Rydberg blockade on a 25-site patch of the maple-leaf lattice, at detuning Δ = 2

25 atoms sit on a triangular grid of spacing 1 (dots are empty):
 .   .   1   2   .   .
   3   4   5   6   .   7
 8   9   .  10  11  12
  13  14  15  16  17  18
 .  19  20  21   .  22
  23   .  24  25   .   .
A radius of 1.9 blockades 85 pairs. No such pair may be doubly excited. In units of half the Rabi frequency, H = −Σ σˣᵢ − Δk on the allowed configurations, where k counts excited atoms and Δ = 2. Bound the lowest energy E₀.

Bounds, including those on Hψ/ψ, ⟨k⟩ and the cliques' levels, are rounded outwards (lower ones down, upper ones up). Widths come from the printed bounds.

Keeping the blockade only inside the cliques {1,2,5,6}, {3,4,8,9}, {7,11,18}, {10,14,15,21}, {12,16,17,22}, {13,19,20,23}, {24,25} enlarges the space, which can only lower the energy. Each clique is then a superatom whose drive grows as √size, with lowest level −(2 + √(4 + 4×4))/2 > −3.237, −(2 + √(4 + 4×3))/2 = −3 and −(2 + √(4 + 4×2))/2 > −2.733, so E₀ ≥ −5×3.237 − 3 − 2.733 = −21.918.

Off-diagonal elements are ≤ 0, so E₀ ≥ min Hψ/ψ for any ψ > 0 (Barta). The N(k) configurations with k excitations leave at most F(k) atoms free to be excited. Take ψ = 0.88ᵏ. Then Hψ/ψ (last column) is lowest for an excited set that leaves the most free:
k | N | such a set | its free atoms | F | −k/0.88 − 2k − 0.88F ≥
0 | 1 | {} | {1…25} | 25 | −22
1 | 25 | {7} | {1…6,8,9,10,13…17,19…25} | 21 | −21.62
2 | 215 | {7,22} | {1…6,8,9,10,13,14,15,19,20,21,23,24} | 17 | −21.24
3 | 796 | {7,17,25} | {1…6,8,9,13,14,15,19,23} | 13 | −20.85
4 | 1308 | {3,14,23,24} | {2,5,6,7,11,12,16,17,18,22} | 10 | −21.35
5 | 914 | {2,3,14,23,24} | {7,11,12,16,17,18,22} | 7 | −21.85
6 | 254 | {2,3,7,14,23,24} | {16,17,22} | 3 | −21.46
7 | 23 | {1,7,8,10,22,23,24} | {} | 0 | −21.96
So this ψ gives E₀ ≥ −22.00. From above, ψ = 1.8ᵏ weights the rows by N×3.24ᵏ ≈ 1, 81, 2257, 27,074, 144,141, 326,341, 293,835, 86,207. The unrounded weights give ⟨k⟩ ≥ 5.296, so E₀ ≤ −(2 + 2/1.8)⟨k⟩ ≤ −16.47.

Now let ψ be any function of k. Barta gives E₀ ≥ −21.57 if every ratio r(k) = ψ(k+1)/ψ(k) has F(k)r(k) ≤ 21.57 − 2k − k/r(k−1). Rounding each down:
  r(0) = 21.57/25 → 0.862
  r(1) = (21.57 − 2 − 1/0.862)/21 → 0.876
  r(2) = (21.57 − 4 − 2/0.876)/17 → 0.899
  r(3) = (21.57 − 6 − 3/0.899)/13 → 0.94
  r(4) = (21.57 − 8 − 4/0.94)/10 → 0.931
  r(5) = (21.57 − 10 − 5/0.931)/7 → 0.885
  r(6) = (21.57 − 12 − 6/0.885)/3 → 0.93
and finally 21.57 − 14 − 7/0.93 ≈ 0.043 ≥ 0. This is a tridiagonal eigenproblem with squared off-diagonals (k+1)F(k) = 25, 42, 51, 52, 50, 42, 21. Rayleigh's upper bound replaces F(k) by its mean (k+1)N(k+1)/N(k), giving 25, 2²×215/25 ≈ 34.4, 3²×796/215 ≈ 33.3, 4²×1308/796 ≈ 26.3, 5²×914/1308 ≈ 17.5, 6²×254/914 ≈ 10.0, 7²×23/254 ≈ 4.44.

Barta's and Rayleigh's bounds, each optimized separately, with parameters counted after symmetry and widths relative to the 4.2535 that driving provably gains below −14:
  ψ(k), from the two tridiagonal eigenvalues (7 parameters): [−21.5620, −16.6914], 115%
  a factor per excited atom (25 parameters, 0.1 s): [−21.1916, −18.1637], 71%
  × a function of k (31 parameters, 0.2 s): [−20.0782, −18.1680], 45%
  × a factor per free atom (54 parameters, 1 s): [−18.7706, −18.2330], 13%
  eigenvector (all 3536 configurations): [−18.2536, −18.2535]

Eigenvectors also give E₀ ≥ −16.8999 at Δ = 1.75 and −19.6674 at 2.25. By concavity in Δ, the ground state's ⟨k⟩ lies between 4(18.2535 − 16.8999) = 5.4144 and 4(19.6674 − 18.2535) = 5.6556.